22 spin-polarized fermions on Haldane's sphere at 2l = 42 with Gaussian repulsion

N = 22 spin-polarized fermions share the 43 orbitals of one Landau level on a sphere, a finite shell with l = 21. That is the value 2l = 2 N − 2 of the composite-fermion liquid ν = 1/2 state. With n_m the number of pairs of angular momentum 2l − m (m odd), and Haldane's pseudopotentials V_m as coefficients,
H = 0.464 n₁ + 0.219 n₃ + 0.105 n₅ + 0.051 n₇ + 0.026 n₉ + 0.013 n₁₁ + 0.007 n₁₃ + 0.004 n₁₅ + 0.002 n₁₇ + 0.001 n₁₉ + 0.001 n₂₁.
These are the rounded values for exp(−r²/8) in the n = 0 Landau level, with r the chord in magnetic lengths ℓ and radius √21. There is no neutralizing background. Bound the ground-state energy E.

Bounds are rounded outwards (lower ones down, upper ones up), and the certificate's constant down. Gaps come from the printed numbers, and the shares of the excess are rounded to sum to 100%.

The 21 numbers n_m ≥ 0 sum to 231. Spread evenly over the pair states they give 18.085, the mean energy of all 1.1×10¹² states. The occupations 0011111100000000111111111100000000011111100 of the L_z orbitals give E ≤ 15.618. An unrestricted determinant (1 s) gives E ≤ 15.461. Gaps to the best upper bound are given as shares of the 2.624 gained below that mean.

Minimizing ⟨H⟩ over mean n_m, under conditions that every state obeys, bounds E from below. The rank-k density multipole has the square G_k = 22 + 2 Σ R_k(m) n_m ≥ 0, where the 6j symbol in R_k(m) = 43(−1)^m{21 21 42−m; 21 21 k} makes it a polynomial in x = (42 − m)(43 − m)/924 − 1: R₁ = x, R₂ = (924 x² + x − 308)/615. The 21 holes form h_m = n_m − (1/43) w_m ≥ 0 pairs in a channel of w_m states, so n₁ ≥ 83/43, n₃ ≥ 79/43, n₅ ≥ 75/43 and so on.
With G₁ alone, the minimum 1.730 has n₁₁ ≈ 18.93 and n₁₃ ≈ 212.07, where R₁ ≈ 0.074, −0.058 and G₁ = 0. Dually, with rounded multipliers, every V_m ≥ 0.0096 + 0.0454 R₁, and Σ R_k n_m ≥ −11, so E ≥ 231·0.0096 − 11·0.0454 ≥ 1.718.
With G₁ and G₂ alone, the minimum 5.960 has n₇ ≈ 57.43, n₉ ≈ 116.58 and n₄₁ ≈ 56.99, where R₂ ≈ −0.302, −0.431, 0.994 and G₁ = G₂ = 0. Dually, again with rounded multipliers, every V_m ≥ 0.0341 + 0.1053 R₁ + 0.0713 R₂, so E ≥ 231·0.0341 − 11·0.1766 ≥ 5.934.
With G₁, …, G₃ alone, the minimum 10.912 has n₅ ≈ 90.51, n₇ ≈ 27.63, n₂₃ ≈ 90.13 and n₂₅ ≈ 22.73, where R₃ ≈ −0.429, −0.428, 0.375, 0.257 and G₁ = G₂ = G₃ = 0.
With G₁, …, G₄ alone, the minimum 13.222 has n₃ ≈ 29.13, n₅ ≈ 63.54, n₁₇ ≈ 57.41, n₁₉ ≈ 56.41 and n₄₁ ≈ 24.52, where R₄ ≈ −0.423, −0.331, 0.084, −0.114, 0.978 and G₁ = G₂ = G₃ = G₄ = 0.
Each row gives the bound, and the multipole that its minimum violates most, both from unrounded n_m.
conditions | E ≥ | gap | worst multipole | time
G_k, k ≤ 1 | 1.730 | 523% | G₂ = −207 | 1 ms
G_k, k ≤ 2 | 5.960 | 362% | G₃ = −210 | 1 ms
G_k, k ≤ 3 | 10.912 | 173% | G₄ = −132 | 2 ms
G_k, k ≤ 4 | 13.222 | 85% | G₅ = −115 | 3 ms
G_k, k ≤ 5 | 14.034 | 54% | G₆ = −68 | 5 ms
G_k, k ≤ 6 | 14.141 | 50% | G₁₅ = −63 | 6 ms
G_k, k ≤ 8 | 14.170 | 49% | G₁₅ = −58 | 8 ms
G_k, k ≤ 10 | 14.170 | 49% | G₁₅ = −64 | 9 ms
G_k, k ≤ 12 | 14.170 | 49% | G₁₅ = −64 | 10 ms
G_k, k ≤ 16 | 14.202 | 48% | G₂₈ = −25 | 50 ms
G_k, k ≤ 20 | 14.204 | 48% | G₂₈ = −24 | 70 ms
G_k, k ≤ 28 | 14.209 | 48% | G₂₉ = −6.1 | 0.1 s
G_k, k ≤ 42 | 14.214 | 48% | all ≥ 0 | 0.3 s
all G_k, holes | 14.215 | 47% | all ≥ 0 | 0.4 s
Onsager's choice, subtracting the potential's own multipole expansion, gives 14.066 (gap 53%).

A rounded certificate for the full linear program subtracts
0.11002 G₁ + 0.11026 G₂ + 0.07368 G₃ + 0.03597 G₄ + 0.0128 G₅ + 0.00291 G₆ + 0.00025 G₁₃ + 0.00053 G₁₄ + 0.00121 G₁₅ + 0.00115 G₁₆ + 0.00055 G₁₇ + 0.00045 G₁₈ + 0.00028 G₂₈ + 0.00064 G₂₉ + 0.0001 G₃₁ + 0.00026 G₃₈ + 0.00019 h₁₉ + 0.00058 h₃₁ + 0.0005 h₃₃ + 0.00021 h₃₅
from H, leaving the constant −7.722508 and pair energies ≥ 0.094955. So E ≥ 231·0.094955 − 7.722508 ≥ 14.212. The best trial state's excess of 1.249 over that sits, by unrounded values, in G₃ (29%), G₂ (24%), G₄ (21%), G₅ (10%) and G₁ (8%), with the other 8% in smaller terms. The unrounded certificate, which isn't printed, proves the stronger 14.215.

For cubic O, O†O + OO† has no three-body part, so it constrains the n_m too. Its positivity for O = a†a†a† (T1: 59 blocks up to 7×7, 0.1 s) gives 14.468 (gap 38%). Adding O = a†a†a (T2: 63 blocks up to 21×21, 0.4 s) gives 14.640 (gap 31%). In all, 14.640 ≤ E ≤ 15.461, with the lower bound from the run with T2, whose own certificate isn't printed.

The mean n_m for m ≤ 19 at each optimum, and the structure factor from all the unrounded n_m (uncertified):
m | x | spread evenly | linear program | + T1, T2 | best trial
1 | 0.86 | 21.23 | 3.33 | 9.42 | 13.39
3 | 0.69 | 20.21 | 44.79 | 29.70 | 24.16
5 | 0.52 | 19.19 | 16.64 | 19.50 | 21.46
7 | 0.36 | 18.16 | 3.18 | 16.37 | 16.94
9 | 0.21 | 17.14 | 14.02 | 17.07 | 15.33
11 | 0.07 | 16.12 | 22.37 | 17.16 | 16.11
13 | −0.06 | 15.09 | 31.03 | 15.79 | 16.80
15 | −0.18 | 14.07 | 16.91 | 14.07 | 15.98
17 | −0.30 | 13.05 | 3.53 | 12.92 | 13.96
19 | −0.40 | 12.02 | 1.09 | 12.21 | 11.74
G_k/22 for k = 1, …, 12, linear program: 0, 0, 0, 0, 0, 0, 0.38, 4.64, 0.94, 0.79, 1.22, 0.27.
+ T1, T2: 0.00, 0.02, 0.05, 0.13, 0.34, 0.80, 1.01, 1.42, 1.21, 0.94, 0.70, 0.52.
Best trial: 0.04, 0.12, 0.22, 0.33, 0.45, 0.55, 1.20, 0.97, 0.76, 0.71, 0.66, 0.58.

Adding ⟨H⟩ ≤ 15.461 and extremizing each quantity proves that every ground state has 8.59 ≤ ⟨n₁⟩ ≤ 18.85, 9.01 ≤ ⟨n₃⟩ ≤ 33.77, 1.67 ≤ ⟨G₇⟩ ≤ 52.21 and G₁ ≤ 8.03. As L(L + 1) = 462 G₁, its angular momentum is L ≤ 60, out of a possible 231.